The fourth [3,1]S level of four electrons on a many-valley donor of charge 6, by projecting the repulsion

In an isotropic effective-mass model, four electrons with spin and valley labels are bound to a fixed charge Z = 6. In the continuum and in effective hartree, H = Σᵢ(pᵢ²/2 − 6/rᵢ) + Σᵢ<ⱼ 1/rᵢⱼ. The sector [3,1]S has an orbital function of Young symmetry [3,1] (three electrons can share an orbital, but not four), L = 0 and even parity, with multiplets at E₁ ≤ E₂ ≤ …. Enclose E₄.

Bounds and ranges are rounded outwards (lower ends down, upper ends up), with the blocks' levels rounded down. The shares kept and each step's gap come from the printed numbers.

Without repulsion the orbitals lie at −18/n², and [3,1]S begins with 1s³2s at −58.5; 1s³3s at −56; 1s³4s at −55.125; 1s³5s at −54.72; 1s³6s at −54.5. So E₄ ≥ −54.72. As Z → ∞ the fourth level becomes 1s³5s. The hydrogenic Slater integrals of 1s³5s, in units of Z, are F⁰ = 5/8 for 1s²; F⁰ = 756167/20155392, G⁰ = 0.001177 for 1s5s.

For a projector P on pair functions, Cauchy–Schwarz gives 1/r₁₂ ≥ P(P r₁₂ P)⁻¹P (Bazley). With a single function this replaces ⟨1/r₁₂⟩ by 1/⟨r₁₂⟩. At Z = 6 the six pairs of 1s³5s [3,1]S are:
pair | number | ⟨1/r₁₂⟩ | ⟨r₁₂⟩ | share kept
1s² [2]S | 3 | F⁰ = 3.750 | 0.3646 | 73%
1s5s [1,1]S | 2 | F⁰ − G⁰ = 0.2180 | 6.257 | 73%
1s5s [2]S | 1 | F⁰ + G⁰ = 0.2322 | 6.256 | 69%
Summed over pairs, that keeps 8.71 of a repulsion of 11.9.

Let P cover all pairs from 1s–5s, so that an electron outside this set feels no repulsion. Lower all omitted orbitals of each l to the first of them, written for instance ≥6s (Fox). This comparison Hamiltonian splits into blocks. The inner block, with all four in the set, has 105 states, starting at −47.098, −46.115, −45.815 and −45.322. The others have infinitely degenerate levels. Here are the lowest few, one for each symmetry of the core, which is named by its largest component:
1s³ [3]S + ≥6s: −45.487 − 18/36 ≥ −45.987
1s² [2]S + ≥2p, ≥2p: −33.148 − 18/4 − 18/4 ≥ −42.148
The first undercuts −45.322, so E₄ ≥ −45.987.

Next we add hydrogenic shells or compact orbitals r^(l+j) exp(−12r), j = 0, 1, …, whose one-electron levels are also replaced by lower bounds. Compact (1,1) means one s and one p in all. At each step E₄ lies above the lesser of the two block columns, and below full CI in the same orbitals, all verified in interval arithmetic. Gaps are relative to 10.972, the best CI energy's rise above −54.72, and times leave out the integrals and the other moves.
step | added | states | inner block's fourth level | lowest other block | CI | gap | seconds | other moves tried, and their gaps
1 | 1s–5s | 105 | −45.322 | [3]S + ≥6s at −45.987 | −42.065 | 36% | 0.1 | –
2 | 6s–7s | 378 | −45.683 | [3]S + ≥8s at −45.759 | −43.414 | 21% | 0.2 | compact (1,1): 23%
3 | compact (1,1) | 694 | −44.494 | [3]S + ≥8s at −44.571 | −43.564 | 9.2% | 0.3 | 8s–9s: 21%
4 | compact (2,2,1) | 1446 | −44.087 | [3]S + ≥8s at −44.165 | −43.700 | 4.2% | 0.4 | 8s–9s: 8.4%
5 | compact (3,3,2,1) | 3527 | −43.958 | [3]S + ≥8s at −44.038 | −43.737 | 2.7% | 1.2 | 8s–9s: 3.5%
6 | 8s–9s | 5693 | −43.958 | [3]S + ≥10s at −43.935 | −43.738 | 2.0% | 1.5 | compact (5,4,3,2): 2.2%
7 | compact (5,4,3,2) | 14141 | −43.907 | [3]S + ≥10s at −43.886 | −43.746 | 1.5% | 2.6 | 10s: 2.0%; 2p: 2.0%
8 | compact (7,6,5,4,3) | 69161 | −43.860 | [3]S + ≥10s at −43.837 | −43.748 | 1.0% | 40 | 10s: 1.5%; 2p: 1.4%
Step 2 moves the limiting block's ≥6s to ≥8s, worth 18(1/36 − 1/64) = 0.219, and the bound, now set by [3]S + ≥8s, gains 0.228. Step 6 moves the limiting block's ≥8s to ≥10s, worth 18(1/64 − 1/100) = 0.101, and the bound, now set by the inner block, gains 0.080. Thus −43.860 ≤ E₄ ≤ −43.748, from step 8.

These diagnostics are uncertified, and use unrounded values. The last CI state's repulsion of 10.0 comes mainly from the pair symmetries below. The fourth column is the share that the projection misses in each step's own CI state. The last is how far the fourth inner level, whichever state that then is, falls if this symmetry's repulsion is dropped.
symmetry | pairs | repulsion | missed at steps 1–8 | fall
[2]S | 4.00 | 9.77 | 23%, 20%, 5.6%, 2.8%, 2.0%, 2.0%, 1.6%, 1.1% | 10.5
[1,1]S | 2.00 | 0.243 | 26%, 1.0%, 0.77%, 0.60%, 0.42%, 0.45%, 0.29%, 0.15% | 0.311
In all 0.11 is missed, 99% of it in [2]S pairs, against a last gap of 0.112. Traces aside, the CI state (in brackets, the inner block's) has 3.997 (3.997) s and 0.003 (0.003) p electrons, and in unscreened orbitals it includes 60% (61%) 1s³6s, 27% (26%) 1s³7s, 3.1% (3.2%) 1s³3s and 2.6% (2.9%) 1s³4s.

The [3,1]S continuum starts at the lowest [3]S level of three electrons, which a separate calculation puts in [−43.56, −43.55]. So E₄ is bound by 0.18 to 0.31. Step 8's other eigenvalues put E₁ in [−45.154, −45.027], E₂ in [−44.259, −44.144] and E₃ in [−43.982, −43.869]. With the inner block's next level in place of its fourth, the best step gives only E₅ ≥ −43.837, which proves no gap above E₄.

Beyond first order, Δ = E₄ + (38/25)Z² − 1.98637Z lies in [−1.059, −0.946]. Projection and CI at other charges give:
Z = 4 (1s–9s, 2p + 25 compact): E₄ in [−17.436, −17.322], Δ in [−1.062, −0.947]
Z = 10 (1s–7s + 25 compact): E₄ in [−133.306, −133.078], Δ in [−1.170, −0.941]